Building a superpotential for a string-breaking potential for strangeonium, one function at a time

In the continuum in three dimensions, H = −2∇² + V(r), in GeV and GeV⁻¹, for two quarks of mass 0.5, with V(r) = −0.5/r + 2(1 − e^(−0.1r)). Bound the lowest level E with ℓ = 0 and with ℓ = 1 by factorizing H. Errors are relative to the binding energy below V(∞) = 2.

Bounds are rounded outwards (lower ones down, upper ones up). Errors come from the printed numbers, unless stated otherwise; those marked "under" are worst cases, rounded up.

For ℓ = 0 and any φ(r), let A = d/dr − 1/r + φ. On reduced radial functions H = 2A†A + L, where L = V + 2(φ′ + 2φ/r − φ²), so E ≥ inf L (Barta), as A†A ≥ 0. If the solution of Au = 0 has a finite norm and energy, it gives the upper bound ⟨L⟩. Maximizing inf L is a convex problem. Of 27 candidate terms, each step adds the one that does best and can be rounded and proved in interval arithmetic, with near ties going to the shorter formula. A few of the others, picked by rank, are compared with it, using unrounded and uncertified optima. The tables give each step's bounds, L at a few radii, and the time to round and prove the lower bound. Errors are measured from the middle of the node count's interval.

1. Alone, a constant leaves an error of 10%. Using 1/(10 + r) instead would make it 1.5 times as large, and using e^(−0.1r) instead would make it 1.6 times as large. With φ = 0.4, L = 1.1/r + 1.68 − 2e^(−0.1r) ≥ 0.56, tightest at r ≈ 2.7. Here u = r exp(−0.4r).
2. Adding e^(−0.2r) removes 98% of the error. That gain would be 96% as large with r e^(−0.1r), 94% with r e^(−0.01r²) and under 1% with 1/r. With φ = 0.684 − 0.5528e^(−0.2r), L = 2.236/r + 1.064288 − 2e^(−0.1r) − 2.2112e^(−0.2r)/r + 1.7335808e^(−0.2r) − 0.61117568e^(−0.4r) ≥ 0.6897, tightest at r ≈ 1.1 and 4.2. Here u = r exp(−0.684r − 2.764e^(−0.2r)).
3. Adding r/√(25 + r²) removes 58% of the error. That gain would be 58% as large with r e^(−0.04r²), 42% with r/(25 + r²) and under 1% with 1/r. With φ = 0.85 − 0.721e^(−0.2r) − 0.142r/√(25 + r²), L = 2.9/r + 0.555 − 2e^(−0.1r) − 2.884e^(−0.2r)/r + 2.7398e^(−0.2r) − 0.852/√(25 + r²) + 0.4828r/√(25 + r²) − 1.039682e^(−0.4r) − 0.409528r e^(−0.2r)/√(25 + r²) − 0.040328r²/(25 + r²) + 0.284r²/(25 + r²)^(3/2) ≥ 0.69108, tightest at r ≈ 1.7.
4. Adding r e^(−0.01r²) removes 95% of the error. That gain would be 75% as large with r/(100 + r²). With φ = 0.887 − 0.76134e^(−0.2r) − 0.124r/√(25 + r²) − 0.008767r e^(−0.01r²), φ′ = 0.152268e^(−0.2r) − 3.1/(25 + r²)^(3/2) + 0.00017534(r² − 50)e^(−0.01r²) and L ≥ 0.692028, tightest at r ≈ 2.8 and 5.8.
5. Adding r e^(−r²) removes 62% of the error. That gain would be 50% as large with r/√(4 + r²). With φ = 0.8865 − 0.76099e^(−0.2r) − 0.1222r/√(25 + r²) − 0.0089992r e^(−0.01r²) + 0.00022r e^(−r²), φ′ = 0.152198e^(−0.2r) − 3.055/(25 + r²)^(3/2) + 0.000179984(r² − 50)e^(−0.01r²) + 0.00022(1 − 2r²)e^(−r²) and L ≥ 0.692062, tightest at r ≈ 1.1, 3.0 and 5.7.

A validated node count gives 0.69208249 < E < 0.69208250.
step | lower | error | upper | error | L(0.5) | L(1.8) | L(3.2) | L(5.1) | L(9) | time
1 | 0.56 | 10% | 0.716 | 1.8% | 1.98 | 0.62 | 0.57 | 0.69 | 0.99 | 4 ms
2 | 0.6897 | 0.18% | 0.692132 | 0.0038% | 0.7005 | 0.6909 | 0.6906 | 0.6910 | 0.7288 | 30 ms
3 | 0.69108 | 0.077% | 0.6920889 | 0.00049% | 0.7031 | 0.69110 | 0.69185 | 0.69122 | 0.7060 | 60 ms
4 | 0.692028 | 0.0042% | 0.692082501 | under 9×10⁻⁷% | 0.692217 | 0.692143 | 0.692036 | 0.692042 | 0.692317 | 0.1 s
5 | 0.692062 | 0.0016% | 0.692082496 | under 5×10⁻⁷% | 0.692261 | 0.692094 | 0.692064 | 0.692068 | 0.692096 | 0.2 s

Refitting without one term multiplies the final unrounded error by 470 (a constant), 390 (e^(−0.2r)), 72 (r/√(25 + r²)), 33 (r e^(−0.01r²)) and 2.7 (r e^(−r²)). At step 5 the dual optimum (uncertified), the lowest-energy distribution that these terms can't rule out, puts probabilities 0.181, 0.554, 0.251 and 0.014 at r ≈ 1.11, 3.00, 5.71 and 9.84. Its ⟨r⟩ ≈ 3.43 and ⟨V⟩ ≈ 0.365 compare with the true 3.43 and 0.365.

For ℓ = 1, L = V + 2(φ′ + 4φ/r − φ²).

1. Alone, a constant leaves an error of 9.6%. Using 1/(20 + r) instead would make it 1.4 times as large, and using e^(−0.05r) instead would make it 1.5 times as large. With φ = 0.4, L = 2.7/r + 1.68 − 2e^(−0.1r) ≥ 1.004, tightest at r ≈ 4.6. Here u = r² exp(−0.4r).
2. Adding r e^(−0.05r) removes 94% of the error. That gain would be 98% as large with e^(−0.2r). With φ = 0.14 + 0.068r e^(−0.05r), L = 0.62/r + 1.9608 + 0.68e^(−0.05r) − 0.04488r e^(−0.05r) − 2e^(−0.1r) − 0.009248r²e^(−0.1r) ≥ 1.0855, tightest at r ≈ 4.3. Here u = r² exp(−0.14r + 27.2e^(−0.05r) + 1.36r e^(−0.05r)).
3. Adding r/(25 + r²) removes 95% of the error. That gain would be 99% as large with 1/(5 + r). With φ = 0.082 + 0.07162r e^(−0.05r) + 0.399r/(25 + r²), L = 0.156/r + 1.986552 + 0.7162e^(−0.05r) − 0.03065336r e^(−0.05r) − 2e^(−0.1r) − 0.0102588488r²e^(−0.1r) + 3.99/(25 + r²) − 0.130872r/(25 + r²) − 0.11430552r²e^(−0.05r)/(25 + r²) − 1.914402r²/(25 + r²)² ≥ 1.09058, tightest at r ≈ 2.6, 5.4 and 7.9.

A validated node count gives 1.09083432 < E < 1.09083433.
step | lower | error | upper | error | L(2) | L(3.5) | L(5.4) | L(7.8) | L(10) | time
1 | 1.004 | 9.6% | 1.111 | 2.2% | 1.393 | 1.042 | 1.015 | 1.109 | 1.214 | 6 ms
2 | 1.0855 | 0.59% | 1.09098 | 0.016% | 1.1371 | 1.0877 | 1.0871 | 1.0889 | 1.0871 | 20 ms
3 | 1.09058 | 0.028% | 1.0908362 | 0.00021% | 1.09125 | 1.09071 | 1.09060 | 1.09058 | 1.09120 | 40 ms

At step 3 the dual optimum (uncertified), the lowest-energy distribution that these terms can't rule out, puts probabilities 0.201, 0.461 and 0.338 at r ≈ 2.66, 5.19 and 8.00. Its ⟨r⟩ ≈ 5.63 and ⟨V⟩ ≈ 0.736 compare with the true 5.65 and 0.735.

These factorizations alone put the excitation energy between 0.39849 and 0.39878.